# Selected configuration interaction with a rigorous bound on everything left out: one C–H σ bond and one C–N σ bond of diaziridine with its C–H5 bond stretched to 2.40 Å

Diaziridine (CH₄N₂, SMILES C1NN1, with its heavy atoms numbered from the left), with its C–H5 bond stretched from 1.09 to 2.40 Å. Bond lengths in Å: C–N3 1.43. We keep 4 electrons in 5 localized RHF/def2-SVP orbitals, and freeze the other 20. Filled in the mean field: 1 = σ(C–N3), 2 = σ(C–H5). Empty: 3 = σ*(C–H5), 4 = σ*(C–N3), 5 = outer σ(C–H5). Outer orbitals lie beyond the valence shells. The exchange integrals (pq|pq) listed below are rounded up, to keep the repulsion positive.

H = Σ h_pq E_pq + ½ Σ (pq|rs) (E_pq E_rs − δ_qr E_ps), where E_pq = a†_p↑ a_q↑ + a†_p↓ a_q↓. It is defined by these rounded integrals, in millihartree, with h_pq = h_qp and (pq|rs) = (qp|rs) = (rs|pq). Any others are zero.
h11 = −2131, h22 = −1358, h33 = −1315, h44 = −1208, h55 = −579, h12 = −42, h13 = −13, h14 = −54, h15 = 97, h23 = −215, h24 = −40, h25 = 107, h34 = −51, h35 = 107, h45 = 26
(11|11) = 731, (11|22) = 290, (11|33) = 360, (11|44) = 655, (11|55) = 321, (22|22) = 419, (22|33) = 422, (22|44) = 304, (22|55) = 375, (33|33) = 465, (33|44) = 381, (33|55) = 389, (44|44) = 647, (44|55) = 320, (55|55) = 376
(12|12) = 9, (13|13) = 14, (14|14) = 167, (15|15) = 24, (23|23) = 162, (24|24) = 13, (25|25) = 50, (34|34) = 23, (35|35) = 81, (45|45) = 19
(11|12) = 3, (11|13) = −9, (11|14) = −42, (11|15) = −67, (11|23) = 120, (11|24) = 26, (11|25) = −32, (11|34) = 16, (11|35) = −64, (11|45) = −28, (22|12) = 10, (22|13) = 15, (22|14) = 52, (22|15) = −15, (22|23) = −15, (22|24) = 1, (22|25) = −48, (22|34) = 7, (22|35) = 42, (22|45) = −9, (33|12) = 11, (33|13) = 14, (33|14) = 68, (33|15) = −26, (33|23) = 27, (33|24) = 3, (33|25) = −72, (33|34) = 5, (33|35) = 17, (33|45) = −16, (44|12) = 3, (44|13) = −7, (44|14) = −16, (44|15) = −60, (44|23) = 133, (44|24) = 18, (44|25) = −38, (44|34) = 8, (44|35) = −71, (44|45) = −27, (55|12) = 11, (55|13) = 14, (55|14) = 44, (55|15) = −19, (55|23) = −26, (55|24) = 8, (55|25) = −54, (55|34) = 12, (55|35) = 44, (55|45) = −14
(12|13) = 10, (12|14) = 13, (12|15) = −6, (12|23) = 9, (12|24) = 8, (12|25) = 1, (12|34) = 11, (12|35) = −4, (12|45) = −8, (13|14) = 14, (13|15) = −7, (13|23) = 3, (13|24) = 9, (13|25) = −2, (13|34) = 13, (13|45) = −10, (14|15) = −12, (14|23) = 40, (14|24) = −6, (14|25) = −17, (14|34) = −7, (14|35) = −26, (14|45) = −23, (15|23) = −18, (15|24) = −8, (15|25) = 7, (15|34) = −10, (15|35) = 14, (15|45) = 16, (23|24) = 6, (23|25) = 22, (23|34) = −1, (23|35) = −97, (23|45) = −12, (24|25) = 1, (24|34) = 15, (24|35) = −3, (24|45) = −9, (25|34) = 1, (25|35) = −24, (25|45) = 6, (34|35) = 2, (34|45) = −12, (35|45) = 10

Proved bounds are rounded outwards, and the gaps between them come from the printed numbers. Means, estimates and other approximate numbers below are rounded one at a time, so a list of them can miss its exact total in the last digit, and one that shows as zero may just be small.

Let E be the lowest energy of 4 electrons with total spin 0. Diagonalizing H among a few configurations gives an upper bound, and second-order perturbation theory estimates what the others add. The aim is to turn that estimate into a lower bound, without using any matrix element between two of the others. Write n1 = E_11, T12 = E_12 + E_21 and so on.

## A cheap bound that depends only on the occupations

Let δn = n − (2, 2, 0, 0, 0), and let X_pq be δn_p for p = q and T_pq for p < q. Let W = ½ Σ (pq|rs) X_pq X_rs, summed over p ≤ q and r ≤ s. Then H − W is a one-electron operator, which is h plus the mean field's Hartree potential, less its Hartree energy and the self-interaction ½ Σ (pr|rq) E_pq:
H − W = −5116 − 561.5 δn1 − 266.5 δn2 − 123.5 δn3 + 275.5 δn4 + 538 δn5 − 24.5 T12 − 11.5 T13 − 23.5 T14 − 13 T15 − 11.5 T23 − 4.5 T24 + 54 T25 − 26.5 T34 + 31 T35 − 23 T45
Completing the square on each T in W leaves a screened repulsion between the δn alone. Rounded, with its diagonal lowered until an exact Cholesky factorization shows that W − W′ is a sum of squares, it is
W′ = 173.5 δn1² + 157 δn2² + 150.5 δn3² + 163 δn4² + 137.5 δn5² + 269 δn1 δn2 + 263 δn1 δn3 + 313 δn1 δn4 + 270 δn1 δn5 + 306 δn2 δn3 + 275 δn2 δn4 + 280 δn2 δn5 + 271 δn3 δn4 + 276 δn3 δn5 + 270 δn4 δn5
Squaring a_p ± a_q and its adjoint shows that ±T_pq is at most n_p + n_q, at most 4 − n_p − n_q, and so at most 2. Bound each T in H − W by the first of these if the mean field puts fewer than two electrons in p and q, by the second if it puts more, and otherwise by 2. Then H ≥ M, where
M = −5352 − 537 δn1 − 242 δn2 − 181 δn3 + 226 δn4 + 484 δn5 + W′

From here on, write the occupations in a row, and measure energies from that of the mean-field determinant 22000, which is −4686. M is −666 there, so it is a poor bound by itself. But it is positive for most occupations, and only seven of the 45 ways to occupy the orbitals with this spin have M ≤ 0:
22000: −666, 21100: −603.5, 21010: −153, 20200: −538, 20110: −86.5, 12100: −249, 11200: −185.5

## Completing the square on the coupling

Let P project on some chosen occupations, with all their spin couplings, and Q on the rest. Take an energy L below the M of all the rest, and let D = Q (M − L) Q and C = Q H P. Then
H − L = (D + C)† D⁻¹ (D + C) + Q (H − M) Q + [P (H − L) P − C† D⁻¹ C].
The first two terms are nonnegative, so E ≥ L whenever the small matrix in brackets is. That matrix is second-order perturbation theory, with M in its denominators in place of the true energies. In each round below, the matrix in brackets was checked to be positive in exact arithmetic, and the upper bound, which is the lowest eigenvalue of PHP rounded up, was checked too. We stop if the two bounds differ by less than 1 millihartree plus 12% of the upper bound's size. Start with P as the occupations just listed.

## Round 1

P has seven states. The upper bound is −58.7, and the highest L that works is −113.5. The lowest eigenvector x of the matrix in brackets has its main weights of about 0.85 on 22000 and 0.15 on 20200.
For the main occupations outside P, the table shows the length v of the part of Hx that has them, the mean energy H̄ of that part, and how much it lowers the energy of x in perturbation theory and in the bound. The table has up to ten of them, those for which its last column is largest.

| occupations | v | H̄ | M | v²/(H̄ − L) | v²/(M − L) |
| --- | --- | --- | --- | --- | --- |
| 21001 | 58.5 | 832 | 74.5 | 3.6 | 18.2 |
| 20101 | 18.8 | 1055 | 141 | 0.3 | 1.4 |
| 11110 | 45.4 | 1255 | 185 | 1.5 | 6.9 |
| 11101 | 20.2 | 1565 | 460.5 | 0.2 | 0.7 |
| 11011 | 29.4 | 1785 | 855 | 0.5 | 0.9 |
| 10111 | 16.5 | 1981 | 923.5 | 0.1 | 0.3 |
| 02110 | 16.7 | 1547 | 579.5 | 0.2 | 0.4 |
| 02020 | 153.8 | 1810 | 954 | 12.3 | 22.2 |
| 02002 | 22.0 | 3007 | 1540 | 0.2 | 0.3 |
| 00220 | 63.7 | 2230 | 1090 | 1.7 | 3.4 |

Summed over everything outside P, with unrounded values, the energy of x is lowered by about 21.3 in perturbation theory and by 56.3 in the bound.
In the table, the difference is largest for 21001, 11110 and 02020, so move those into P.

## Round 2

P has eleven states. The upper bound is −76.2, and the highest L that works is −88.6. The lowest eigenvector x of the matrix in brackets has its main weights of about 0.87 on 22000 and 0.12 on 20200.

| occupations | v | H̄ | M | v²/(H̄ − L) | v²/(M − L) |
| --- | --- | --- | --- | --- | --- |
| 20101 | 29.7 | 1055 | 141 | 0.8 | 3.8 |
| 20002 | 18.3 | 1609 | 844 | 0.2 | 0.4 |
| 11101 | 20.9 | 1567 | 460.5 | 0.3 | 0.8 |
| 11011 | 26.9 | 1755 | 855 | 0.4 | 0.8 |
| 10210 | 14.9 | 1449 | 252.5 | 0.1 | 0.7 |
| 10111 | 18.1 | 1956 | 923.5 | 0.2 | 0.3 |
| 02200 | 8.9 | 1588 | 290 | 0.0 | 0.2 |
| 02110 | 22.2 | 1547 | 579.5 | 0.3 | 0.7 |
| 02002 | 20.3 | 3007 | 1540 | 0.1 | 0.3 |
| 00220 | 73.9 | 2230 | 1090 | 2.4 | 4.6 |

Summed over everything outside P, with unrounded values, the energy of x is lowered by about 5.2 in perturbation theory and by 13.5 in the bound.
In the table, the difference is largest for 20101 and 00220, so move those into P.

## Round 3

P has 13 states. The upper bound is −79.0, and the highest L that works is −83.7. The lowest eigenvector x of the matrix in brackets has its main weights of about 0.87 on 22000 and 0.12 on 20200.

Summed over everything outside P, with unrounded values, the energy of x is lowered by about 2.0 in perturbation theory and by 4.7 in the bound.
The two bounds are now close, so stop here.

## Result

So −4769.7 ≤ E ≤ −4765.0 is proved for this Hamiltonian. The window is 4.7 millihartree wide, against the 79 by which the upper bound lies below the mean-field determinant. Diagonalizing in floating point gives E ≈ −4767.1, which isn't part of the proof.

# The same method for 6 electrons in 5 orbitals of the molecule NN=[SiH2]

The molecule H₄N₂Si (SMILES NN=[SiH2], with its heavy atoms numbered from the left). Bond lengths in Å: N2–Si 1.61; Si–H6 1.46. We keep 6 electrons in 5 localized RHF/cc-pVDZ orbitals, and freeze the other 26. Filled in the mean field: 1 = σ(Si–H6), 2 = sp(N2), 3 = π(N2–Si). Empty: 4 = π*(N2–Si), 5 = σ*(Si–H6). The exchange integrals (pq|pq) listed below are rounded up, to keep the repulsion positive.

H = Σ h_pq E_pq + ½ Σ (pq|rs) (E_pq E_rs − δ_qr E_ps), where E_pq = a†_p↑ a_q↑ + a†_p↓ a_q↓. It is defined by these rounded integrals, in millihartree, with h_pq = h_qp and (pq|rs) = (qp|rs) = (rs|pq). Any others are zero.
h11 = −2052, h22 = −2512, h33 = −2209, h44 = −1843, h55 = −1490, h12 = 47, h13 = −2, h14 = 1, h15 = −49, h23 = 3, h25 = −109, h34 = −320, h35 = −1, h45 = 7
(11|11) = 589, (11|22) = 198, (11|33) = 240, (11|44) = 282, (11|55) = 496, (22|22) = 706, (22|33) = 471, (22|44) = 402, (22|55) = 256, (33|33) = 457, (33|44) = 397, (33|55) = 276, (44|44) = 383, (44|55) = 301, (55|55) = 465
(12|12) = 4, (13|13) = 6, (14|14) = 19, (15|15) = 112, (23|23) = 37, (24|24) = 29, (25|25) = 29, (34|34) = 121, (35|35) = 8, (45|45) = 19
(11|12) = 18, (11|14) = 2, (11|15) = −74, (11|24) = 1, (11|25) = −38, (11|34) = −51, (11|35) = 2, (22|12) = −15, (22|13) = −1, (22|14) = −1, (22|15) = 27, (22|24) = −1, (22|25) = 96, (22|34) = 168, (22|35) = −1, (33|12) = −12, (33|14) = −1, (33|15) = 36, (33|24) = −1, (33|25) = 38, (33|34) = 105, (44|12) = −8, (44|13) = 1, (44|14) = −1, (44|15) = 38, (44|25) = 25, (44|34) = 57, (44|45) = −1, (55|12) = 10, (55|14) = 1, (55|15) = −61, (55|24) = 1, (55|25) = −25, (55|34) = −29, (55|35) = 2
(12|15) = −15, (12|25) = −2, (12|34) = −4, (13|14) = −10, (13|15) = 1, (13|23) = −2, (13|24) = 1, (13|34) = −1, (13|35) = 5, (13|45) = −9, (14|15) = −1, (14|23) = −1, (14|24) = −4, (14|34) = 1, (14|35) = −9, (14|45) = 16, (15|25) = 8, (15|34) = −6, (23|24) = 30, (23|34) = −1, (23|35) = 1, (23|45) = 6, (24|25) = −1, (24|34) = −2, (24|35) = 5, (25|34) = 42, (34|35) = −1, (34|45) = 1, (35|45) = −9

Let E be the lowest energy of 6 electrons with total spin 0.

## A cheap bound that depends only on the occupations

Let δn = n − (2, 2, 2, 0, 0), and let X_pq be δn_p for p = q and T_pq for p < q. Let W = ½ Σ (pq|rs) X_pq X_rs, summed over p ≤ q and r ≤ s. Then H − W is a one-electron operator, which is h plus the mean field's Hartree potential, less its Hartree energy and the self-interaction ½ Σ (pr|rq) E_pq:
H − W = −8570 − 363 δn1 − 164.5 δn2 − 187.5 δn3 + 33.5 δn4 + 249.5 δn5 + 26.5 T12 − 4.5 T13 + T14 − 13 T15 + 4 T23 − T24 + 54.5 T25 + 37.5 T34 − T35 + 9 T45
Completing the square on each T in W leaves a screened repulsion between the δn alone. Rounded, with its diagonal lowered until an exact Cholesky factorization shows that W − W′ is a sum of squares, it is
W′ = 229.5 δn1² + 161 δn2² + 172.5 δn3² + 169.5 δn4² + 204.5 δn5² + 372 δn1 δn2 + 321 δn1 δn3 + 336 δn1 δn4 + 418 δn1 δn5 + 307 δn2 δn3 + 307 δn2 δn4 + 355 δn2 δn5 + 332 δn3 δn4 + 324 δn3 δn5 + 338 δn4 δn5
Squaring a_p ± a_q and its adjoint shows that ±T_pq is at most n_p + n_q, at most 4 − n_p − n_q, and so at most 2. Bound each T in H − W by the first of these if the mean field puts fewer than two electrons in p and q, by the second if it puts more, and otherwise by 2. Then H ≥ M, where
M = −8786 − 332 δn1 − 134 δn2 − 179 δn3 + 24.5 δn4 + 240.5 δn5 + W′

From here on, write the occupations in a row, and measure energies from that of the mean-field determinant 22200, which is −8252. M is −534 there, so it is a poor bound by itself. But it is positive for most occupations, and only nine of the 45 ways to occupy the orbitals with this spin have M ≤ 0:
22200: −534, 22110: −320.5, 22101: −61.5, 22020: −87, 21210: −352, 21201: −149, 21120: −131.5, 20220: −123, 12210: −114.5

## Completing the square on the coupling

In each round below, the matrix in brackets was checked to be positive in exact arithmetic, and the upper bound, which is the lowest eigenvalue of PHP rounded up, was checked too. Start with P as the occupations just listed.

## Round 1

P has nine states. The upper bound is −26.8, and the highest L that works is −106.0. The lowest eigenvector x of the matrix in brackets has its main weights of about 0.89 on 22200 and 0.11 on 21201.

| occupations | v | H̄ | M | v²/(H̄ − L) | v²/(M − L) |
| --- | --- | --- | --- | --- | --- |
| 21111 | 153.5 | 1180 | 78.5 | 18.3 | 127.7 |
| 21021 | 37.3 | 1437 | 326 | 0.9 | 3.2 |
| 20202 | 82.2 | 2057 | 257 | 3.1 | 18.6 |
| 20112 | 26.3 | 2594 | 498.5 | 0.3 | 1.1 |
| 12201 | 7.2 | 742 | 54.5 | 0.1 | 0.3 |
| 12111 | 16.8 | 705 | 267 | 0.3 | 0.8 |
| 11220 | 9.0 | 671 | 135.5 | 0.1 | 0.3 |
| 11202 | 38.8 | 1244 | 447.5 | 1.1 | 2.7 |
| 02220 | 17.3 | 1376 | 431 | 0.2 | 0.6 |
| 02202 | 98.5 | 1322 | 675 | 6.8 | 12.4 |

Summed over everything outside P, with unrounded values, the energy of x is lowered by about 31.3 in perturbation theory and by 168.1 in the bound.
In the table, the difference is largest for 21111, so move that into P.

## Round 2

P has eleven states. The upper bound is −30.3, and the highest L that works is −53.4. The lowest eigenvector x of the matrix in brackets has its main weights of about 0.95 on 22200 and 0.04 on 22020.

| occupations | v | H̄ | M | v²/(H̄ − L) | v²/(M − L) |
| --- | --- | --- | --- | --- | --- |
| 21021 | 24.7 | 1437 | 326 | 0.4 | 1.6 |
| 20202 | 27.6 | 2057 | 257 | 0.4 | 2.5 |
| 20112 | 10.4 | 2594 | 498.5 | 0.0 | 0.2 |
| 20022 | 11.8 | 2935 | 760 | 0.0 | 0.2 |
| 12111 | 18.4 | 680 | 267 | 0.5 | 1.1 |
| 11220 | 5.4 | 671 | 135.5 | 0.0 | 0.2 |
| 11202 | 13.8 | 1244 | 447.5 | 0.1 | 0.4 |
| 02220 | 17.0 | 1376 | 431 | 0.2 | 0.6 |
| 02202 | 108.7 | 1322 | 675 | 8.6 | 16.2 |
| 02022 | 22.3 | 1798 | 1118 | 0.3 | 0.4 |

Summed over everything outside P, with unrounded values, the energy of x is lowered by about 10.7 in perturbation theory and by 23.5 in the bound.
In the table, the difference is largest for 20202 and 02202, so move those into P.

## Round 3

P has 13 states. The upper bound is −39.4, and the highest L that works is −45.5. The lowest eigenvector x of the matrix in brackets has its main weights of about 0.94 on 22200 and 0.04 on 22020.

| occupations | v | H̄ | M | v²/(H̄ − L) | v²/(M − L) |
| --- | --- | --- | --- | --- | --- |
| 22011 | 4.9 | 873 | 179 | 0.0 | 0.1 |
| 21021 | 29.8 | 1437 | 326 | 0.6 | 2.4 |
| 20112 | 26.1 | 2594 | 498.5 | 0.3 | 1.3 |
| 20022 | 15.7 | 2935 | 760 | 0.1 | 0.3 |
| 12111 | 19.8 | 680 | 267 | 0.5 | 1.3 |
| 11220 | 5.2 | 671 | 135.5 | 0.0 | 0.1 |
| 11202 | 17.2 | 1244 | 447.5 | 0.2 | 0.6 |
| 02220 | 15.3 | 1376 | 431 | 0.2 | 0.5 |
| 02112 | 8.7 | 1658 | 886.5 | 0.0 | 0.1 |
| 02022 | 32.8 | 1798 | 1118 | 0.6 | 0.9 |

Summed over everything outside P, with unrounded values, the energy of x is lowered by about 2.6 in perturbation theory and by 7.8 in the bound.
In the table, the difference is largest for 21021, 20112, 12111 and 11202, so move those into P.

## Round 4

P has 18 states. The upper bound is −40.4, and the highest L that works is −42.6. The lowest eigenvector x of the matrix in brackets has its main weights of about 0.94 on 22200 and 0.04 on 22020.

Summed over everything outside P, with unrounded values, the energy of x is lowered by about 1.0 in perturbation theory and by 2.2 in the bound.
The two bounds are now close, so stop here.

## Result

So −8294.6 ≤ E ≤ −8292.4 is proved for this Hamiltonian. The window is 2.2 millihartree wide, against the 40.4 by which the upper bound lies below the mean-field determinant. Diagonalizing in floating point gives E ≈ −8293.4, which isn't part of the proof.